Is there a complete gap above band 2 of a square lattice with plane group p4gm?

An atom in the infinite continuum has H = −∇² + V with

V = −8 cos x cos y − 1.5 (cos 2x + cos 2y) + 2 (sin 2x sin y − sin x sin 2y) − 2 (sin 3x sin 2y − sin 2x sin 3y).

Lengths are in units of a/2π and energies of (2πħ/a)²/2m, for a square of side a. Reciprocal vectors G = (h, j) have integer entries, and |G|² = h² + j². Bound Δ = min E₃(k) − max E₂(k), over the whole Brillouin zone of the primitive cell.

Bounds are rounded outwards (lower ones down, upper ones up), and squared distances are rounded up. Percentages and bounds on Δ come from the printed numbers, unless marked “before rounding” or “by slope”.

Term by term V ≥ −(8×1 + 1.5×2 + 2×2 + 2×2) = −19, and subdividing the cell proves V ≥ v = −11.1. Treated as separate oscillators (uncertified), the wells give Δ ≈ 5.3.

well at (in units of π) | per primitive cell | V | curvatures κ | quanta √(2κ) | lowest level
(0, 0) | 2 | −11.0 | 14.0, 14.0 | 5.29, 5.29 | −5.7
(0.77, 0.23) | 4 | −1.8 | 19.9, 28.7 | 6.31, 7.58 | 5.1

Symmetry and time reversal leave 1/8 of the zone, a triangle with corners Γ = (0, 0), X = (1/2, 0) and M = (1/2, 1/2), where |k|² ≤ 1/2. Plane waves up to a cutoff give upper bounds. On the rest H(k) ≥ d(G) = (|G| − |k|max)² − 11.1. If every d exceeds −1.5, subtracting Σ V|G⟩⟨G|V/(d + 1.5) over them (Schur) gives a lower matrix, whose levels below −1.5 are lower bounds at every k. Where a coarse search puts the edges, the two matrices give:

G² up to | waves | least d | E₂ at Γ | E₃ at M
2 | 9 | (√4 − 0.707)² − 11.1 ≈ −9.4 | ≤ −3.74, no lower bound | ≤ 1.21, no lower bound
5 | 21 | (√8 − 0.707)² − 11.1 ≈ −6.6 | ≤ −5.38, no lower bound | ≤ −0.52, no lower bound
13 | 45 | (√16 − 0.707)² − 11.1 ≈ −0.3 | [−6.83, −6.03] | [−5.59, −1.45]
29 | 97 | (√32 − 0.707)² − 11.1 ≈ 13.4 | [−6.0911, −6.0891] | [−1.6808, −1.6707]
53 | 177 | (√58 − 0.707)² − 11.1 ≈ 36.6 | [−6.09004, −6.09001] | [−1.67445, −1.67437]

With 177 waves, the symmetry points and corners show that Δ ≤ −1.67 + 6.1 = 4.43:

k | levels for V = 0 | lower bands, roughly | E₂ | E₃
Γ | 0, 1 (×4) | −6.1 | [−6.10, −6.09] | [−1.67, −1.66]
X | 1/4 (×2), 5/4 (×4) | −6.1 | [−6.10, −6.09] | [−1.64, −1.63]
M | 1/2 (×4) | −6.1 | [−6.10, −6.09] | [−1.68, −1.67]

In between, use that H(k) − |k|² is affine in k. Cut the domain into six cells and freeze the two lowest states of each centre. Their top Ritz value is at least E₂ and convex in k, so the corners prove E₂ ≤ −6.05:

corners | top Ritz value there
Γ, (1/4, 0), (1/8, 1/8) | −6.07, −6.07, −6.08
(1/8, 1/8), (1/4, 0), (1/4, 1/4) | −6.08, −6.07, −6.07
(1/4, 0), (3/8, 1/8), (1/4, 1/4) | −6.07, −6.08, −6.07
(1/4, 0), X, (3/8, 1/8) | −6.07, −6.07, −6.08
(1/4, 1/4), X, (1/2, 1/4) | −6.05, −6.05, −6.07
(1/4, 1/4), (1/2, 1/4), M | −6.05, −6.07, −6.05

For E₃, cut the domain afresh, and in each cell add to the lower matrix a large multiple of the projector on the centre's two lowest states. That has rank two, so the least eigenvalue μ is still at most E₃. For any point c, μ − |k − c|² is concave in k, so its least value at the corners bounds the whole cell. With rounded entries this gives E₃ ≥ −1.74:

corners | μ there | c | squared distance to c | least difference
Γ, (1/4, 0), (1/8, 1/8) | −1.69, −1.68, −1.68 | (0.1, 0) | 0.01, 0.03, 0.02 | −1.71
(1/8, 1/8), (1/4, 0), (1/4, 1/4) | −1.68, −1.68, −1.68 | (0.25, 0.12) | 0.02, 0.02, 0.02 | −1.70
(1/4, 0), X, (1/4, 1/4) | −1.68, −1.68, −1.71 | (0.34, 0.16) | 0.04, 0.06, 0.02 | −1.74
(1/4, 1/4), X, (1/2, 1/4) | −1.71, −1.68, −1.68 | (0.34, 0.16) | 0.02, 0.06, 0.04 | −1.74
(1/4, 1/4), (1/2, 1/4), (3/8, 3/8) | −1.68, −1.68, −1.68 | (0.38, 0.25) | 0.02, 0.02, 0.02 | −1.70
(3/8, 3/8), (1/2, 1/4), M | −1.68, −1.68, −1.69 | (0.5, 0.4) | 0.02, 0.03, 0.01 | −1.71

Conversely, E₂ ≥ −6.09004 at Γ and E₃ ≤ −1.67437 at M, so Δ ≤ 4.41567. The slack is the distance to that, as a share of its size. Now bisect the worst cell repeatedly, each half keeping its parent's bound if that is better. Here the corner values and distances aren't rounded. For comparison, the last column uses only that √(E + 11.1) has slope at most 1 in k, with at least as many cells.

cells | max E₂ ≤ | min E₃ ≥ | Δ ≥ | slack | time | Δ ≥, by slope
1 + 1 | −5.95 | −1.93 | 4.02 | 9.0% | 28 ms | 0.46
6 + 6 | −6.056 | −1.722 | 4.334 | 1.8% | 0.2 s | 2.45
24 + 24 | −6.082 | −1.681 | 4.401 | 0.33% | 0.9 s | 3.43
100 + 100 | −6.0889 | −1.6745 | 4.4144 | 0.029% | 3.6 s | 3.93
400 + 100 | −6.09000 | −1.67448 | 4.41552 | 0.0034% | 6.2 s | 4.17

So 4.41552 ≤ Δ ≤ 4.41567, and the gap is complete. Before rounding, the cutoff's uncertainty in the two levels behind the upper bound makes up 68% of this interval. Discarding the cells whose bounds rule them out puts the maximum within 0.28 of Γ, up to symmetry. The oscillator estimate is about 1.2 times the gap.

The same proof at other depths gives:

V scaled by | max E₂ | min E₃ | Δ
0.25 | [−0.41, −0.40] | [0.75, 0.76] | [1.15, 1.17]
0.5 | [−2.13, −2.12] | [0.43, 0.44] | [2.55, 2.57]
0.75 | [−4.05, −4.04] | [−0.44, −0.43] | [3.60, 3.62]
1 | [−6.09004, −6.09000] | [−1.67448, −1.67437] | [4.41552, 4.41567]